Three-index conditions on a few orbitals: triplet TaF, (10e, 9o)

The bond length is set to 1.82 Å. H is the Coulomb Hamiltonian of 10 electrons in the 9 natural orbitals of a ³A₂ CASSCF/def2-TZVP (core potential on Ta) solution, with 6 inner orbitals (4 a₁, 1 b₁, 1 b₂) kept full. This finite model is defined by its integrals in double precision, and its lower bounds say nothing about the continuum.

Orbitals (C2v labels; main atomic weights; outer means beyond the valence shells):
1 (a₁): F 2sσ
2 (a₁): σ on F; F 2p 84%, Ta 5d 12%
3 (b₁), 4 (b₂): F 2pπ
5 (a₁), 6 (a₂): Ta 5dδ
7 (b₁), 8 (b₂): partly outer F pπ
9 (a₁): partly outer F pσ

The determinant Φ with occupations |222211000⟩ and unpaired spins up lies at −155.8317 hartree. E is H's lowest triplet eigenvalue, in millihartree (mEh) from there, and −E will be called the correlation energy. On which orbitals must T1 and T2′ be imposed to mend the DQG lower bound?

Energy bounds are rounded outwards (lower ones down, upper ones up). The gaps and percentages that follow come from the printed numbers.

⟨H⟩ is linear in the one- and two-electron density matrices (the moments), so its minimum under conditions that every state obeys is a lower bound, here certified in interval arithmetic. The minimizing moments are called the optimum. With annihilators a, occupations n = a†a and their total N, ⟨B†B⟩ ≥ 0 for any linear combination B of monomials aa (D), a†a† (Q) or a†a (G). For aaa (T1) or a†aa (T2), the three-electron terms cancel in ⟨B†B + BB†⟩ ≥ 0. T2′ is ⟨B†B + CC†⟩ ≥ 0, where C is of type a†aa and B adds single annihilators to it. With S_z = S = 1, the sum rules are ⟨X(N↑ − 6)⟩ = ⟨X(N↓ − 4)⟩ = ⟨XS₊⟩ = 0 for X = 1 or a†a.

Full CI (1,904 ³A₂ functions) gives a state Ψ with the leading weights |222211000⟩ 0.970, |221111110⟩ 0.0063, |211211101⟩ 0.0059, |212111011⟩ 0.0059, |220211200⟩ 0.0036, |222011020⟩ 0.0036 and occupations 1.999, 1.980, 1.980, 1.980, 1.000, 1.000, 0.021, 0.021, 0.020. Ψ proves E ≤ −109.285 and is numerically exact, so a lower bound's gap to that is its own slack. DQG gives E ≥ −111.74 in 2.6 s, a gap of 2.455 mEh, or 2.2% of the correlation energy.

Restricted to k orbitals, T1 and T2′ are matrices with one row for each operator, or C(2k,3) + 2k C(2k,2) + 2k rows. The DQG optimum, with (uncertified) occupations 1.999, 1.979, 1.978, 1.978, 1.000, 1.000, 0.022, 0.022, 0.021, violates them by over 10⁻⁵ on 23 of the 36 pairs, 76 of the 84 triples and 126 of the 126 quadruples of orbitals. An eigenvalue is the least value of a condition's mean square over B with coefficients of norm 1. Each line below adds the conditions on one of the most violated sets to DQG, or on all sets of a size at once, as separate matrices.
orbitals | rows | lowest eigenvalue | E ≥ | DQG gap closed
{1,3} | 32 | −0.00013 | −111.72 | 0.8%
{1,4} | 32 | −0.00013 | −111.72 | 0.8%
{1,2,9} | 116 | −0.00029 | −111.56 | 7.3%
{1,2,3} | 116 | −0.00020 | −111.66 | 3.3%
{1,2,4} | 116 | −0.00020 | −111.66 | 3.3%
{1,2,3,9} | 288 | −0.00030 | −111.52 | 9.0%
{1,2,4,9} | 288 | −0.00030 | −111.52 | 9.0%
{1,2,7,9} | 288 | −0.00029 | −111.55 | 7.7%
{1,2,8,9} | 288 | −0.00029 | −111.55 | 7.7%
all pairs | 1152 | – | −111.57 | 6.9%

Now grow the best of those quadruples, 1 [F 2sσ], 2 [σ on F], 3 [F 2pπ] and 9 [partly outer F pσ], by adding each time the orbital that exposes the lowest eigenvalue. The DQG optimum violates T1 on the set. Take B₁ = a₉↓a₂↓a₁↑ and B₂ = a₉↓a₂↓a₂↑ (braces are anticommutators).
rounded mean of | Ψ | DQG
{B₁†, B₁} = n₁↑n₂↓n₉↓ + (1−n₁↑)(1−n₂↓)(1−n₉↓) = 1 − n₁↑ − n₂↓ − n₉↓ + n₁↑n₂↓ + n₁↑n₉↓ + n₂↓n₉↓ | 0.00036 | 0.00017
{B₂†, B₂} = n₂↑n₂↓n₉↓ + (1−n₂↑)(1−n₂↓)(1−n₉↓) | 0.00032 | 0.00003
{B₁†, B₂} = [n₂↓n₉↓ − (1−n₂↓)(1−n₉↓)]a†₁↑a₂↑ = −(1 − n₂↓ − n₉↓)a†₁↑a₂↑ | 0.00007 | 0.00023
In the last column the cross term's size exceeds the Cauchy–Schwarz limit √(0.00017×0.00003) = 0.00007. For B = B₁ − B₂, ⟨B†B + BB†⟩ = 0.00017 + 0.00003 − 2×0.00023 = −0.00026, against 0.00054 in Ψ.
The DQG optimum violates T2′ on the set. For B = a†₁↑a₉↑a₁↓, {B†, B} = (1−n₁↑)n₁↓n₉↑ + n₁↑(1−n₁↓)(1−n₉↑) = n₁↑ − n₁↑n₁↓ − n₁↑n₉↑ + n₁↓n₉↑ has the mean 0.00005 in Ψ, but −0.00007 in that optimum. With 288 rows on {1,2,3,9} (2.2 s), E ≥ −111.52: 9.0% of the DQG gap is closed.

Adding orbital 4, 5, 6, 7 or 8 would expose an eigenvalue of −0.00019, −0.00008, −0.00007, −0.00030 or −0.00007, so 7 [partly outer F pπ] is next. The previous optimum violates T1 on the enlarged set. Take B₁ = a₇↓a₁↓a₁↑ and B₂ = a₇↓a₃↓a₃↑.
rounded mean of | Ψ | optimum
{B₁†, B₁} = n₁↑n₁↓n₇↓ + (1−n₁↑)(1−n₁↓)(1−n₇↓) = 1 − n₁↑ − n₁↓ − n₇↓ + n₁↑n₁↓ + n₁↑n₇↓ + n₁↓n₇↓ | 0.01029 | 0.01053
{B₂†, B₂} = n₃↑n₃↓n₇↓ + (1−n₃↑)(1−n₃↓)(1−n₇↓) | 0.00029 | −0.00003
{B₁†, B₂} = [n₇↓ + (1−n₇↓)]a†₁↑a†₁↓a₃↓a₃↑ = a†₁↑a†₁↓a₃↓a₃↑ | 0.00069 | 0.00087
The last column's −0.00003 for B₂ is already impossible, and the cross term makes it worse. For B = B₁ − 7B₂, ⟨B†B + BB†⟩ = 0.01053 − 49×0.00003 − 14×0.00087 = −0.00312, against 0.01484 in Ψ.
The previous optimum violates T2′ on the enlarged set. Take B₁ = a†₉↓a₇↓a₁↓, B₂ = a†₂↓a₃↓a₁↓ and B₃ = a†₁↑a₃↑a₁↓.
rounded mean of | Ψ | optimum
{B₁†, B₁} = n₁↓n₇↓(1−n₉↓) + (1−n₁↓)(1−n₇↓)n₉↓ = n₉↓ + n₁↓n₇↓ − n₁↓n₉↓ − n₇↓n₉↓ | 0.00894 | 0.00920
{B₂†, B₂} = n₁↓(1−n₂↓)n₃↓ + (1−n₁↓)n₂↓(1−n₃↓) | 0.00858 | 0.00912
{B₃†, B₃} = (1−n₁↑)n₁↓n₃↑ + n₁↑(1−n₁↓)(1−n₃↑) | 0.00005 | 0.00004
{B₁†, B₂} = [n₁↓ + (1−n₁↓)]a†₂↓a†₇↓a₉↓a₃↓ = a†₂↓a†₇↓a₉↓a₃↓ | −0.00813 | −0.00860
{B₁†, B₃} = [n₁↓ + (1−n₁↓)]a†₁↑a†₇↓a₉↓a₃↑ = a†₁↑a†₇↓a₉↓a₃↑ | 0.00028 | 0.00054
{B₂†, B₃} = −[n₁↓ + (1−n₁↓)]a†₁↑a†₃↓a₃↑a₂↓ = −a†₁↑a†₃↓a₃↑a₂↓ | −0.00014 | −0.00020
For B = B₁ + B₂ − 3B₃, the last column gives ⟨B†B + BB†⟩ = 0.00920 + 0.00912 + 9×0.00004 − 2×0.00860 − 6×0.00054 + 6×0.00020 = −0.00056, against 0.00087 in Ψ. With 580 rows on {1,2,3,7,9} (2.7 s), E ≥ −111.33: 17% of the DQG gap is closed.

Adding orbital 4, 5, 6 or 8 would expose an eigenvalue of −0.00018, −0.00014, −0.00008 or −0.00008, so 4 [F 2pπ] is next. The previous optimum violates T1 on the enlarged set. Take B₁ = a₇↓a₄↓a₃↓ and B₂ = a₉↓a₄↓a₂↓.
rounded mean of | Ψ | optimum
{B₁†, B₁} = n₃↓n₄↓n₇↓ + (1−n₃↓)(1−n₄↓)(1−n₇↓) = 1 − n₃↓ − n₄↓ − n₇↓ + n₃↓n₄↓ + n₃↓n₇↓ + n₄↓n₇↓ | 0.000241 | 0.000149
{B₂†, B₂} = n₂↓n₄↓n₉↓ + (1−n₂↓)(1−n₄↓)(1−n₉↓) | 0.000247 | 0.000085
{B₁†, B₂} = [n₄↓ + (1−n₄↓)]a†₃↓a†₇↓a₉↓a₂↓ = a†₃↓a†₇↓a₉↓a₂↓ | −0.000148 | −0.000144
In the last column the cross term's size exceeds the Cauchy–Schwarz limit √(0.000149×0.000085) = 0.000113. For B = B₁ + B₂, ⟨B†B + BB†⟩ = 0.000149 + 0.000085 − 2×0.000144 = −0.000054, against 0.000192 in Ψ.
The previous optimum violates T2′ on the enlarged set. For B = a†₁↓a₄↓a₁↑, {B†, B} = n₁↑(1−n₁↓)n₄↓ + (1−n₁↑)n₁↓(1−n₄↓) = n₁↓ − n₁↑n₁↓ + n₁↑n₄↓ − n₁↓n₄↓ has the mean 0.00005 in Ψ, but −0.00009 in that optimum. With 1,024 rows on {1,2,3,4,7,9} (3.3 s), E ≥ −111.234: 21% of the DQG gap is closed.

Adding orbital 5, 6 or 8 would expose an eigenvalue of −0.00013, −0.00009 or −0.00052, so 8 [partly outer F pπ] is next. With 1,652 rows on {1,2,3,4,7,8,9} (5.1 s), E ≥ −109.737: 82% of the DQG gap is closed.

Adding orbital 5 or 6 would expose an eigenvalue of −0.00009 or −0.00009, so 5 [Ta 5dδ] is next. With 2,496 rows on {1,2,3,4,5,7,8,9} (12 s), E ≥ −109.657: 85% of the DQG gap is closed.

Orbital 6 [Ta 5dδ] comes last. With 3,588 rows on {1,2,3,4,5,6,7,8,9} (25 s), E ≥ −109.527: 90% of the DQG gap is closed, and 0.242 mEh (0.22% of the correlation energy) is left.

So 7 of the 9 orbitals, with 46% of the rows, bring 91% of what all 9 gain.